From density inequalities to an energy bound: Bk¹¹⁺

The berkelium ion Bk¹¹⁺ has 86 electrons and a fixed nucleus, with H = Σᵢ(−½∇ᵢ² − 97/rᵢ) + W (continuum, nonrelativistic, atomic units), where W sums 1/rᵢⱼ over 3655 pairs. A state with density ρ has kinetic energy T ≥ K∫ρ^(5/3) with K = 2.235 (Lieb–Thirring, with Frank, Hundertmark, Jex and Nam's constant), and ⟨W⟩ ≥ D(ρ) − C∫ρ^(4/3) with C = 1.68 (Lieb–Oxford), where D is the Hartree energy. Use them to bound Bk¹¹⁺'s lowest energy E.

Bounds are rounded outwards (lower ones down, upper ones up). Gaps and percentages come from the printed numbers.

The Hartree–Fock determinant [Xe] 4f¹⁴ 5d¹⁰ 5f⁶ 6s² ⁷F gives E ≤ −29069. It has T = 29069 against K∫ρ^(5/3) = 21646, and a repulsion 465 below its Hartree energy against the allowance C∫ρ^(4/3) = 1019 (ρ spherically averaged). So Lieb–Thirring gives away 7423, or 26% of T, and Lieb–Oxford 554.

Without W, Lieb–Thirring gives E ≥ −1.471 × 97² × 86^(1/3) ≥ −61093, where the exact shells give −97²(2/2 + 8/8 + 18/18 + 32/32 + 26/50) ≥ −42529. To keep W, use D(ρ) ≥ ∫Vρ − D(σ), which drops D(ρ − σ) ≥ 0. Here σ is a sum of Gaussians of charges q and radii a, with the potential V = Σq erf(r/a)/r. Then E ≥ 86μ − D(σ) + ∫min[Kρ^(5/3) − Cρ^(4/3) − (97/r − V + μ)ρ], minimized over ρ at each point. With (q, a) = (1.9, 0.0088), (11.1, 0.042), (31.3, 0.14), (40.7, 0.41) and μ = −10, E ≥ −44007. That is still 1478 below the bare shells.

Instead, apply Lieb–Thirring only to a share ε of T, just to tame the concave term, and keep the rest exact. As f(ρ) = εKρ^(5/3) − Cρ^(4/3) ≥ −C²ρ/(4εK), that costs about εT + 86C²/(4εK) = 29069ε + 27.2/ε, which suggests ε ≈ 0.031. The full bound is best at ε = 0.03, which leaves 86 electrons in h = −0.485∇² − 97/r + V − C²/(0.12K), a shift of about 10.5. Then (q, a) = (1.2, 0.0087), (5, 0.034), (15, 0.091), (35, 0.25), (29.2, 0.69) gives D(σ) ≤ 10855.85 (the unrounded sum of self-energies near 66.0, 293, 986, 1955, 493 and cross terms near 193, 222, 189, 57.3, 871, 783, 238, 2227, 710, 1571) and, per electron, the lower bounds 1s² −4228.80, 2s² −749.07, 2p⁶ −725.28, 3s² −202.65, 3p⁶ −191.09, 3d¹⁰ −169.57, 4s² −63.72, 4p⁶ −58.39, 4d¹⁰ −48.49, 4f¹⁴ −34.85, 5s² −26.47, 5p⁶ −24.35, 5d¹⁰ −20.64, 6s² −17.00, 6p⁶ −16.30, so E ≥ −19542.78 − 10855.85 ≥ −30399.

A better line under f is a tangent to its convex envelope g, taken at the local value of σ: f(ρ) ≥ g(σ) + g′(σ)(ρ − σ). For ε = 0.044, g = f above ρ = (C/(2εK))³ = 623, where the determinant has about 23 electrons. Now h = −0.478∇² − 97/r + V + g′(σ), with (q, a) = (0.18, 0.0046), (1.2, 0.011), (5.1, 0.036), (14.4, 0.093), (34.3, 0.24), (30.7, 0.68). The tables give its terms at a few radii (adding V's parts as rounded), and then its filled levels beside the unscreened ones.

r | σ | V | g′(σ)
0.01 | 95600 | 18 + 96 + 156 + 174 + 161 + 51 = 656 | 240
0.03 | 13300 | 6 + 40 + 129 + 169 + 160 + 51 = 555 | 38.9
0.1 | 1410 | 2 + 12 + 51 + 126 + 152 + 51 = 394 | −4.51
0.3 | 108 | 0.6 + 4.0 + 17.0 + 48.0 + 105.5 + 47.8 = 222.9 | −7.18
1 | 2.02 | 0.2 + 1.2 + 5.1 + 14.4 + 34.3 + 29.5 = 84.7 | −7.18
3 | under 0.001 | 0.06 + 0.40 + 1.70 + 4.80 + 11.43 + 10.23 = 28.62 | −7.18

subshell | electrons | −97²/(1.912n²) | determinant's orbital energy | level ≥
1s | 2 | −4921 | −4154 | −4080.22
2s | 2 | −1230 | −740 | −729.84
2p | 6 | −1230 | −717 | −708.84
3s | 2 | −547 | −197 | −196.50
3p | 6 | −547 | −186 | −186.03
3d | 10 | −547 | −164 | −166.49
4s | 2 | −308 | −57.3 | −59.62
4p | 6 | −308 | −51.8 | −54.59
4d | 10 | −308 | −41.6 | −45.13
4f | 14 | −308 | −27.4 | −31.71
5s | 2 | −197 | −17.9 | −22.65
5p | 6 | −197 | −15.6 | −20.61
5d | 10 | −197 | −11.5 | −16.99
6s | 2 | −137 | −6.81 | −13.34
6p | 6 | −137 | empty | −12.68

With D(σ) ≤ 10949.67 (the unrounded sum of self-energies near 2.81, 52.2, 288, 890, 1956, 553 and cross terms near 20.4, 28.5, 31.4, 29.0, 9.17, 183, 208, 193, 61.1, 831, 813, 259, 2165, 727, 1648) and ∫[σg′(σ) − g(σ)] ≤ 359.75, E ≥ −18830.88 − 10949.67 − 359.75 ≥ −30141. Other shares, with σ refitted, give:

ε | constant shift: E ≥ | tangent: E ≥ | gain
0.01 | −31613 | −31605 | 8
0.02 | −30550 | −30477 | 73
0.09 | −31740 | −30371 | 1369
0.2 | −35897 | −31254 | 4643

Evaluating each step in the determinant splits the gap (uncertified):

step | constant, ε = 0.03 | tangent, ε = 0.044
Lieb–Oxford | 554 | 554
Lieb–Thirring on εT | 223 | 327
replacing f by a line | 535 | 178
D(ρ − σ) | 2 | 2
the rest (orbital relaxation, mesh and rounding) | 16 | 11

The pointwise, constant and tangent bounds miss the determinant by 51%, 4.6% and 3.7% of its energy. In the last, Lieb–Oxford causes 52% of the gap. The bound −30141 closes 92% of the bare shells' gap. Onsager's smearing, which needs no share of T, gives the best bound, E ≥ −29519. The pointwise, constant and tangent bounds took 0.4, 1 and 7 seconds, but the constant one started from the σ of Onsager's bound, which took 5.